Temple's bound for H₈⁷⁺ as a piece of the simple cubic lattice

Nuclei 1–8, each of charge 1, are fixed at (0,0,1), (1,0,0), (1,0,1), (1,1,1), (2,0,1), (2,1,0), (2,1,1) and (3,1,1), in units of 2. An electron in ℝ³, at distances r₁, …, r₈ from them, has H = −½Δ − 1/r₁ − … − 1/r₈ in atomic units. We enclose its ground energy E from a trial function's mean ⟨H⟩ and variance σ².

Bounds are rounded outwards (lower ones down, upper ones up), and gaps come from the printed numbers. Each basis's ⟨H⟩ and Eckart's numerator are rounded up, and ρ and Eckart's denominator down.

The point group C₂ makes the sites within {1,8}, {2,6}, {3,7} and {4,5} equivalent. The distances, which the sums use unrounded, are
site | to 1 | to 2 | to 3 | to 4 | to 5 | to 6 | to 7 | to 8 | others' charge/distance, summed | ⟨H⟩ in its 1s orbital
1 | 0 | 2.83 | 2 | 2.83 | 4 | 4.90 | 4.47 | 6.32 | 2.04 | −2.51
2 | 2.83 | 0 | 2 | 2.83 | 2.83 | 2.83 | 3.46 | 4.90 | 2.41 | −2.86
3 | 2 | 2 | 0 | 2 | 2 | 3.46 | 2.83 | 4.47 | 2.87 | −3.25
4 | 2.83 | 2.83 | 2 | 0 | 2.83 | 2.83 | 2 | 4 | 2.66 | −3.09

The ground state has no node, so the group leaves it unchanged, and all trial functions below are invariant too. If ρ is at most the next level of that symmetry, then ⟨(H−E)(H−ρ)⟩ ≥ 0, so E ≥ ⟨H⟩ − σ²/(ρ − ⟨H⟩) once ⟨H⟩ < ρ. Birman–Schwinger with N Sturmian shells on each of the 8 sites and a bounded tail certifies these floors under the first three such levels:
N | lowest | second | third | time
2 | −5.63 | −5.56 | −5.56 | 20 ms
4 | −3.80 | −3.17 | −3.13 | 30 ms
6 | −3.67 | −2.92 | −2.75 | 0.1 s
8 | −3.65 | −2.88 | −2.68 | 0.6 s
9 | −3.640 | −2.872 | −2.667 | 1.7 s
So take ρ = −2.88.

As a first trial function u, add up
−e^(−0.15rᵢ²) + e^(−1.2rᵢ²) for i = 1,8;
3e^(−1.2rᵢ²) for i = 2,6;
2e^(−0.15rᵢ²) + 10e^(−1.2rᵢ²) for i = 3,7;
7e^(−1.2rᵢ²) for i = 4,5.
With T = −½Δ and V = T − H, normalized u has ⟨T⟩ = 0.715, ⟨V⟩ = 4.146, ‖Tu‖² = 1.765, 2⟨Tu,Vu⟩ = 7.638 and ⟨V²⟩ = 18.631. So ⟨H⟩ is in [−3.432, −3.431] and σ² = ‖Hu‖² − ⟨H⟩² ≈ 1.765 − 7.638 + 18.631 − 11.776, from unrounded integrals, is at most 0.983, which gives E ≥ −3.432 − 0.983/0.551 ≥ −5.22.

Now give each site Gaussians with exponents 0.03×2.5ʲ, j = 0–31 for s, 1–10 for p, 1–6 for d and 2–4 for f, and keep their combinations of that symmetry; the interval integrals take 21 s. Temple uses the Ritz vector, and Lehmann's bound is Temple's maximized over the basis, which grows in j or in angular momentum, whichever gives the smaller σ². The split is the percentage of σ² within 0.1 of a site, from 0.1 to 1, and beyond 1 (uncertified).
basis | size | ⟨H⟩ | σ² ≤ | split | Temple | Lehmann | its gap/(−E)
s, j≤3 | 16 | −3.516 | 0.585 | 29/49/22 | −4.44 | −4.37 | 24%
s, j≤6 | 28 | −3.559 | 0.391 | 56/22/22 | −4.14 | −4.06 | 14%
s, j≤10 | 44 | −3.561 | 0.195 | 26/28/46 | −3.85 | −3.80 | 6.6%
sp, j≤10 | 164 | −3.6293 | 0.0564 | 77/6/17 | −3.705 | −3.700 | 1.9%
sp, j≤15 | 184 | −3.6293 | 0.0172 | 27/18/55 | −3.653 | −3.649 | 0.54%
spd, j≤15 | 304 | −3.63277 | 0.00509 | 89/2/9 | −3.6396 | −3.6394 | 0.18%
spd, j≤20 | 324 | −3.63277 | 0.00105 | 44/12/44 | −3.6342 | −3.6341 | 0.037%
spdf, j≤20 | 408 | −3.632877 | 0.000483 | 94/3/3 | −3.63352 | −3.63351 | 0.017%
spdf, j≤25 | 428 | −3.6328774 | 7.75×10⁻⁵ | 65/18/17 | −3.632981 | −3.632970 | 0.0025%
spdf, j≤31 | 452 | −3.6328774 | 3.41×10⁻⁵ | 19/41/40 | −3.632923 | −3.632914 | 0.0010%
In the last row Temple's bound is 3.41×10⁻⁵/0.753 ≈ 4.5×10⁻⁵ under ⟨H⟩, and beats the Sturmian floor −3.640.

Raising the top exponent from 2.7×10⁶ to 2.7×10⁸ divides σ² by 6.2 and lifts Temple's bound by 0.00054, while the unrounded ⟨H⟩ moves by less than 10⁻⁹. A missing cusp costs variance in proportion to (charge × ψ)² at the site. The best ψ has |ψ| = 0.048 at {1,8}, |ψ| = 0.13 at {2,6}, |ψ| = 0.34 at {3,7} and |ψ| = 0.27 at {4,5}, which, counting every site, predicts shares of 1%, 8%, 56% and 35%; within 0.1 of the sites, the row spdf, j≤20 has 1%, 8%, 56% and 35%.

Leaving out some of the 452 functions moves the two unrounded bounds as follows:
left out | ⟨H⟩ rises by | Lehmann falls by
j>10 | 5.6×10⁻⁶ | 0.053
exponents up to 0.075 | 8.6×10⁻⁸ | 1.2×10⁻⁶
p | 0.0016 | 0.015
d | 0.0018 | 0.0062
f | 9.9×10⁻⁵ | 0.00055
those on {1,8} | 0.00039 | 0.0027
those on {2,6} | 0.0029 | 0.0031
those on {3,7} | 0.021 | 0.093
those on {4,5} | 0.012 | 0.032

The second level's floor from N = 2, −5.56, is under E itself and can't serve as ρ. With ρ = −3.17 from N = 4, Temple's last gap would be 7.4×10⁻⁵ in place of 4.5×10⁻⁵. Ignoring symmetry, ρ couldn't exceed the first excited level, about −3.211 (uncertified), which would widen the gap at least 1.7-fold. Lehmann's method with two levels under ρ = −2.67 gives E ≥ −3.632906. Its floor for the second level of this symmetry, with the second Ritz value, puts that level in [−2.86153, −2.86115], which is [0.77134, 0.77176] above E. By Eckart's inequality, at most (⟨H⟩ − E)/(ρ − E) ≤ 2.9×10⁻⁵/0.752 ≤ 3.9×10⁻⁵ of the last Ritz vector's squared norm lies outside the true state. Altogether −3.632906 ≤ E ≤ −3.6328774.